The best order of 7 unequal ions on a ring

7 classical particles move on a circle of radius 1: 3 of kind A (charge q = 2), 2 of kind B (charge q = 4), 1 of kind C (charge q = 6) and 1 of kind D (charge q = 9). A pair at chord distance r adds qq′/r. Find the order in the ground state, and enclose its energy E₀.

Bounds, including the cost of other orders, are rounded outwards (lower ones down, upper ones up), and the closest rival's energy down and its slack up. Percentages come from the printed bounds.

Clusters first. Each pair is best off diametrically opposite, which gives AA 3 × 2, AB 6 × 4, AC 3 × 6, AD 3 × 9, BB 1 × 8, BC 2 × 12, BD 2 × 18, CD 1 × 27. So E₀ ≥ 170. The sum of a triple's three such pair energies has the minimum (certified as below) AAA 6.928 (×1), AAB 11.437 (×6), AAC 15.816 (×3), AAD 22.265 (×3), ABB 18.276 (×3), ABC 24.912 (×6), ABD 34.671 (×6), ACD 46.755 (×3), BBC 36.823 (×1), BBD 50.162 (×1), BCD 65.133 (×2). Each pair lies in 5 triples, and dividing the total by 5 gives E₀ ≥ 191.92. The 35 clusters of 4, divided by 10, give 209.33. The 21 clusters of 5, divided by 10, give 224.13.

In a fixed cyclic order a pair's angle θ stays between 0 and 2π, and with r = 2 sin(θ/2) its energy has a second derivative of at least (1/8)qq′. Under shifts δ with Σqδ = 0, the pairs' Taylor terms ½ × (1/8)qq′(δ − δ′)² add up to (29/16)Σqδ², as Σq = 29. So trial angles with net torques G (per radian) bound their whole order by E ≥ E_trial − Σ (4/29)G²/q. Take ABBACAD at 0, 43.3, 95.6, 138, 187.8, 239.3, 300.1 degrees. For each later particle, a row gives the distance, the pair energy and the torque on that particle, each calculated from the angles.
A₁ | 0.738, 10.841995, 13.657 | 1.482, 5.399535, 2.448 | 1.867, 2.14229, 0.4112 | 1.995, 6.013927, −0.205 | 1.738, 2.301328, −0.655 | 0.998, 18.027255, −15.6436
B₂ | 0.881, 18.152004, 18.4856 | 1.471, 5.438432, 2.5048 | 1.905, 12.599804, 2.0166 | 1.981, 4.03931, −0.2838 | 1.567, 22.968164, −9.1022
B₃ | 0.723, 11.061195, 14.2587 | 1.441, 16.653919, 8.0132 | 1.9, 4.209444, 0.69 | 1.954, 18.419389, −1.9996
A₄ | 0.842, 14.250569, 15.3501 | 1.547, 2.586361, 1.0603 | 1.976, 9.11093, 0.7174
C₅ | 0.869, 13.810716, 14.3163 | 1.661, 32.510587, 10.9025
A₆ | 1.012, 17.785374, 15.1572
particle | G | slack
A₁ | −0.0126 | 1.1×10⁻⁵
B₂ | 0.036 | 4.5×10⁻⁵
B₃ | −0.0287 | 2.8×10⁻⁵
A₄ | 0.0469 | 0.00015
C₅ | −0.0439 | 4.4×10⁻⁵
A₆ | −0.0294 | 6.0×10⁻⁵
D₇ | 0.0317 | 1.5×10⁻⁵
The rows' pair energies sum to 44.72633 + 63.197714 + 50.343947 + 25.94786 + 46.321303 + 17.785374. The minimum for ABBACAD is therefore in [248.32217, 248.32253].

trial for ABBACAD | lower | upper | gap/E₀
equal spacing | 233 | 251 | 7.2%
equilibrium rounded to 5° | 247.0 | 248.5 | 0.60%
equilibrium rounded to 1° | 248.241 | 248.331 | 0.036%
equilibrium rounded to 0.1° | 248.32217 | 248.32253 | 0.00014%
Measured from the final upper bound, the cluster bounds leave 32%, 23%, 16% and 9.7%.

The closest rival, ABACBAD, taken at 0, 43.15, 85.6, 135.35, 196.45, 240.17, 300.22, has the torques −0.004, 0.008, −0.005, 0.004, −0.006, 0.002, 0.001, so it can't go below its energy less its slack, 248.32564 − 0.00001 = 248.32563. Certifying all 30 orders (up to rotation and reflection) at their equilibria, in interval arithmetic, took 0.05 s. The table has the lowest 14 and the highest two.
rank | order | spacings, each to the nearest degree | E, at least
1 | ABBACAD | 43, 52, 42, 50, 51, 61, 60 | 248.322492
2 | ABACBAD | 43, 42, 50, 61, 44, 60, 60 | 248.32564
3 | AACBBAD | 34, 50, 61, 53, 43, 60, 59 | 248.3749
4 | ABABCAD | 43, 42, 42, 61, 52, 61, 60 | 248.448
5 | ABACABD | 43, 42, 50, 50, 43, 72, 60 | 248.472
6 | AABCBAD | 33, 42, 61, 61, 44, 60, 59 | 248.499
7 | AABBCAD | 33, 42, 52, 61, 52, 61, 59 | 248.515
8 | AACABBD | 34, 49, 50, 43, 53, 72, 59 | 248.551
9 | ABABDAC | 42, 42, 42, 72, 61, 51, 50 | 248.599
10 | AACBABD | 34, 50, 61, 42, 43, 72, 59 | 248.619
11 | AABCABD | 33, 42, 61, 50, 43, 72, 59 | 248.636
12 | AABDABC | 33, 42, 72, 60, 44, 61, 49 | 248.696
13 | AABBDAC | 32, 41, 53, 72, 61, 51, 49 | 248.755
14 | AABACBD | 33, 41, 42, 50, 62, 73, 59 | 248.770
29 | AAABBDC | 32, 32, 41, 53, 72, 82, 49 | 249.58
30 | AAABCDB | 31, 31, 41, 61, 82, 71, 41 | 249.74
The first equilibrium's energy is at most 248.322493. So 248.322492 ≤ E₀ ≤ 248.322493, and the ground state is ABBACAD. Any inequivalent order costs at least 0.0031 more, about 0.0012% of E₀.